Two electrons in an elliptic quantum dot

Two electrons in a trap with frequencies 1 and 1.5 have the relative Hamiltonian H = p² + ¼[x² + 2.25y²] + λ/r on ℝ², in oscillator units, with λ = 9. E₁ ≤ E₂ ≤ … are its singlet levels that are odd in x and odd in y.

Bounds, including ρ, are rounded outwards (lower ones down, upper ones up). Gaps come from the printed numbers.

At λ = 0, the levels (i + ½) + 1.5(j + ½), with i odd and j odd, begin with 3.75 at (1, 1), 5.75 at (3, 1), 6.75 at (1, 3), 7.75 at (5, 1), 8.75 at (3, 3), 9.75 at (1, 5), 9.75 at (7, 1) and 10.75 at (5, 3). The tangent 9/r ≥ 13.5/2.89 − 4.5r²/2.89³ takes 0.745725 off each squared trap frequency, leaving modes 0.50426 and 1.22649. So E₁ ≥ 7.267 from 4.67128 + 1.5 × 0.50426 + 1.5 × 1.22649 and E₂ ≥ 8.275 from 4.67128 + 3.5 × 0.50426 + 1.5 × 1.22649.

Trial functions are rᵏ sin lθ exp(−0.3r²), with θ the angle from the x axis and |l| ≤ k ≤ D. H sends rᵏ to (l² − k²)rᵏ⁻² + λrᵏ⁻¹ + (1.2k + 1.2)rᵏ + (0.2025 − 0.3125 cos²θ)rᵏ⁺², and between l = 2, 4 and 6, cos²θ has diagonal 1/2, 1/2, 1/2 and couplings 1/4 and 1/4.

Levels rise with λ, and if Eₙ₊₁ ≥ ρ, a state with mean η < ρ and variance σ² proves Eₙ ≥ η − σ²/(ρ − η). So start from E₈ ≥ 10.75, and raise λ while the Ritz value of E₇ (D = 28) stays under that.
λ | Ritz values just below η | η − σ²/(ρ − η) | from here on
2.5 | 7.80, 8.65, 9.63, 10.57 | 10.6999 − (2.6×10⁻¹⁵)/(10.75 − 10.6999) | E₇ ≥ 10.699
2.75 | 6.86, 7.90, 8.74, 9.72 | 10.64701 − (3.04×10⁻¹⁴)/(10.699 − 10.64701) | E₆ ≥ 10.647
5.25 | 6.18, 7.81, 8.88, 9.60 | 10.5611 − (4.1×10⁻¹⁶)/(10.647 − 10.5611) | E₅ ≥ 10.561
8 | 7.29, 8.80, 9.88 | 10.5155 − (1.9×10⁻¹⁵)/(10.561 − 10.5155) | E₄ ≥ 10.515

At λ = 9, take ρ = 10.515. On the lowest three Ritz vectors, each negative eigenvalue μ of H − ρ against (H − ρ)² gives one of Lehmann's lower bounds ρ + 1/μ, from E₃ down. E₁'s gap is relative to its Coulomb shift 3.91.
D | functions | E₃ | E₂ | E₁ | σ² for E₁ | gap | time
4 | 4 | [8.37, 10.59] | [7.50, 9.79] | ≤ 7.735 | 0.23 | – | 9 ms
6 | 9 | [9.61, 10.28] | [8.97, 9.24] | [7.6579, 7.6677] | 0.023 | 0.25% | 9 ms
8 | 16 | [10.145, 10.236] | [9.128, 9.157] | [7.66275, 7.66324] | 0.0013 | 0.013% | 20 ms
12 | 36 | [10.23024, 10.23077] | [9.149746, 9.149831] | [7.66305050, 7.66305105] | 1.5×10⁻⁶ | 1.4×10⁻⁵% | 20 ms
16 | 64 | [10.23075291, 10.23075376] | [9.149819277, 9.149819367] | [7.663050911, 7.663050912] | 9.1×10⁻¹⁰ | 2.6×10⁻⁸% | 40 ms
For E₁ alone, ρ = 8.275 would have served too. E₁'s trial state has weights 0.8535, 0.1379, 0.0083, 0.0003 in l = 2, 4, 6, 8, and under 0.0001 in each other l.